Order of two Bloch levels at M in a hexagonal lattice with space group P6₃mc

A particle in the infinite continuum has H = −∇² + V, with

V = 0.1 C₁ − 0.1 C₂ − 0.1 C₃
C₁ = cos x + cos y + cos(x − y)
C₂ = [sin x − sin y − sin(x − y)] sin z
C₃ = [sin 2x − sin 2y − sin(2x − 2y)] cos z

The coordinates are the phases bᵢ·r of the cell's reciprocal basis, so ∇² = ∂x² + ∂x∂y + ∂y² + 1.5∂z², with energies in units of ħ²b₁²/2m. Reciprocal vectors G = (h, j, l) have integer entries, and |G|² = h² + hj + j² + 1.5l².

At Bloch vector k = (1/2, 0, 0), sector A is odd under (x, y, z) → (−x, −x + y, z + π) and (−x, −y, z + π). Sector B is even under (−x, −x + y, z + π) and (−x, −y, z + π). Bound their lowest levels, E_A and E_B, and Δ = E_B − E_A.

Bounds are rounded outwards (lower ones down, upper ones up), and each term in a sum's upper bound is rounded up. Percentages, and bounds on Δ for this V, come from the printed numbers.

Term by term V ≥ −(0.1×3 + 0.1×3 + 0.1×3) = −0.9, and subdividing the cell proves V ≥ v = −0.518.

Sector A has symmetrized waves of kinetic energy 0.25, 1.75, 1.75, …, of which eleven are needed.

function | kinetic energy t | mean square
f₁ = sin(x/2) | 0.25 | 1/2
f₂ = sin(3x/2 − y) + sin(x/2 + y) | 1.75 | 1
f₃ = cos(x/2) sin z | 1.75 | 1/4
f₄ = sin(3x/2) | 2.25 | 1/2
f₅ = cos(x/2 − y) sin z | 2.25 | 1/4
f₆ = cos(3x/2 − y) sin z + cos(x/2 + y) sin z | 3.25 | 1/2
f₇ = cos(3x/2) cos z | 3.75 | 1/4
f₈ = cos(3x/2) sin z | 3.75 | 1/4
f₉ = cos(3x/2 − 2y) cos z + cos(x/2 − 2y) cos z | 4.75 | 1/2
f₁₀ = cos(5x/2 − 2y) cos z + cos(x/2 + 2y) cos z | 6.75 | 1/2
f₁₁ = cos(5x/2) cos z | 7.75 | 1/4

C₁f₁ = −(1/2) f₁ + (1/2) f₂ + (1/2) f₄
C₂f₁ = (1/2) f₃ − f₅ + (1/2) f₆ − (1/2) f₈
C₃f₁ = (1/2) f₇ − (1/2) f₉ + (1/2) f₁₀ − (1/2) f₁₁
Vf₁ = −0.05 f₁ + 0.05 f₂ − 0.05 f₃ + 0.05 f₄ + 0.1 f₅ − 0.05 f₆ − 0.05 f₇ + 0.05 f₈ + 0.05 f₉ − 0.05 f₁₀ + 0.05 f₁₁

So f₁ has energy θ = 0.25 − 0.05 = 0.2, and squared couplings (after normalization) w₂ = 0.05²×2 = 0.005, w₃ = 0.05²/2 = 0.00125, w₄ = 0.05² = 0.0025, w₅ = 0.1²/2 = 0.005, w₆ = 0.05² = 0.0025, w₇ = 0.05²/2 = 0.00125, w₈ = 0.05²/2 = 0.00125, w₉ = 0.05² = 0.0025, w₁₀ = 0.05² = 0.0025 and w₁₁ = 0.05²/2 = 0.00125. W = V − v is nonnegative with mean 0.468 in f₁, so Cauchy–Schwarz gives W ≥ |Wf₁⟩⟨Wf₁|/⟨f₁, Wf₁⟩ (Aronszajn). This rank-one term lifts the lowest level of −∇² + v from −0.268 to at least E, for any E between that and the next level, 1.232, at which Σ w/(t + v − E) ≤ 0.468²/(E + 0.268) − 0.468. At E = 0.186 the left side is 0.00625/1.046 + 0.0075/1.546 + 0.0025/2.546 + 0.0025/3.046 + 0.0025/4.046 + 0.0025/6.046 + 0.00125/7.046 ≤ 0.0060 + 0.0049 + 0.0010 + 0.0009 + 0.0007 + 0.0005 + 0.0002 = 0.0142 and the right is at least 0.0144, so E_A ≥ 0.186. V averages 0 in f₂, so f₁ + u f₂ has energy (0.2 + 0.2 u + 3.5 u²)/(1 + 2 u²), and u = −0.032 gives E_A ≤ 0.197.

Sector B starts at t = 0.25, 0.75, 1.75, …, of which eleven are needed.

function | t | mean square
g₁ = cos(x/2) | 0.25 | 1/2
g₂ = cos(x/2 − y) | 0.75 | 1/2
g₃ = cos(3x/2 − y) + cos(x/2 + y) | 1.75 | 1
g₄ = sin(x/2) sin z | 1.75 | 1/4
g₅ = cos(3x/2) | 2.25 | 1/2
g₆ = sin(3x/2 − y) sin z + sin(x/2 + y) sin z | 3.25 | 1/2
g₇ = sin(3x/2) sin z | 3.75 | 1/4
g₈ = sin(3x/2) cos z | 3.75 | 1/4
g₉ = sin(3x/2 − 2y) cos z − sin(x/2 − 2y) cos z | 4.75 | 1/2
g₁₀ = sin(5x/2 − 2y) cos z + sin(x/2 + 2y) cos z | 6.75 | 1/2
g₁₁ = sin(5x/2) cos z | 7.75 | 1/4

C₁g₁ = (1/2) g₁ + g₂ + (1/2) g₃ + (1/2) g₅
C₂g₁ = (1/2) g₄ − (1/2) g₆ + (1/2) g₇
C₃g₁ = (1/2) g₈ − (1/2) g₉ − (1/2) g₁₀ + (1/2) g₁₁
Vg₁ = 0.05 g₁ + 0.1 g₂ + 0.05 g₃ − 0.05 g₄ + 0.05 g₅ + 0.05 g₆ − 0.05 g₇ − 0.05 g₈ + 0.05 g₉ + 0.05 g₁₀ − 0.05 g₁₁

Here θ = 0.25 + 0.05 = 0.3, and w₂ = 0.1² = 0.01, w₃ = 0.05²×2 = 0.005, w₄ = 0.05²/2 = 0.00125, w₅ = 0.05² = 0.0025, w₆ = 0.05² = 0.0025, w₇ = 0.05²/2 = 0.00125, w₈ = 0.05²/2 = 0.00125, w₉ = 0.05² = 0.0025, w₁₀ = 0.05² = 0.0025 and w₁₁ = 0.05²/2 = 0.00125. Now W has mean 0.568, and E = 0.16 lies between −0.268 and 0.232. The sum is 0.01/0.072 + 0.00625/1.072 + 0.0025/1.572 + 0.0025/2.572 + 0.0025/3.072 + 0.0025/4.072 + 0.0025/6.072 + 0.00125/7.072 ≤ 0.139 + 0.006 + 0.002 + 0.001 + 0.001 + 0.001 + 0.001 + 0.001 = 0.152, against 0.568²/0.428 − 0.568 ≥ 0.185, so E_B ≥ 0.16. V averages 0 in g₂, so g₁ + u g₂ has energy (0.3 + 0.2 u + 0.75 u²)/(1 + u²), and u = −0.21 gives E_B ≤ 0.28.

So far −0.037 ≤ Δ ≤ 0.094, which leaves the order open. Now let P project on a sector's n functions of least kinetic energy, listed above or not. Ritz's upper bound ignores the rest. Schur's lower bound keeps the couplings to them, but lowers V to −0.518 among them. Aronszajn's lowers W = V + 0.518 ≥ 0 to WP(PWP)⁻¹PW, and also bounds the second level, which Temple's inequality needs.

sector | n | Ritz (upper) | Schur | Aronszajn | Temple | (upper − best lower)/splitting | time
A | 1 | 0.200 | 0.186 | 0.186 | 0.175 | 17% | 2 ms
A | 4 | 0.1959 | 0.1878 | 0.1879 | 0.1823 | 9.8% | 2 ms
A | 10 | 0.1913 | 0.1890 | 0.1891 | 0.1851 | 2.7% | 3 ms
A | 23 | 0.18951 | 0.18932 | 0.18932 | 0.18861 | 0.23% | 4 ms
A | 53 | 0.18933392 | 0.18933341 | 0.18933341 | 0.18932919 | 0.00063% | 9 ms
B | 1 | 0.30 | 0.15 | 0.16 | −0.14 | 172% | 3 ms
B | 5 | 0.2752 | 0.2699 | 0.2700 | 0.2437 | 6.4% | 3 ms
B | 11 | 0.2719 | 0.2706 | 0.2706 | 0.2585 | 1.6% | 3 ms
B | 25 | 0.27091 | 0.27071 | 0.27071 | 0.26816 | 0.25% | 5 ms
B | 63 | 0.27073158 | 0.27073137 | 0.27073137 | 0.27072517 | 0.00026% | 11 ms

Hence 0.08139745 ≤ Δ ≤ 0.08139817, and A is lower. Among all the levels at this k (uncertified), E_A is band 1 and E_B is band 2.

First-order perturbation theory gives Δ = 0.1. Second order gives 0.2 − 0.00625/1.5 − 0.0075/2 − 0.0025/3 − 0.0025/3.5 − 0.0025/4.5 − 0.0025/6.5 − 0.00125/7.5 ≈ 0.189429 for A, which is provably too high, by about 0.12% of |Δ|. For B it gives 0.3 − 0.01/0.5 − 0.00625/1.5 − 0.0025/2 − 0.0025/3 − 0.0025/3.5 − 0.0025/4.5 − 0.0025/6.5 − 0.00125/7.5 ≈ 0.271929, which is provably too high, by about 1.5% of |Δ|.

With λV in place of V, the two unrounded second-order sums predict Δ ≈ 0.1 λ − 0.0175 λ².

λ | predicted | certified Δ
−1 | −0.118 | [−0.116, −0.115]
0.25 | 0.0239 | [0.0238, 0.0239]
0.5 | 0.0456 | [0.0454, 0.0455]
1 | 0.0825 | [0.0813, 0.0814]
2 | 0.130 | [0.126, 0.127]
4 | 0.120 | [0.145, 0.146]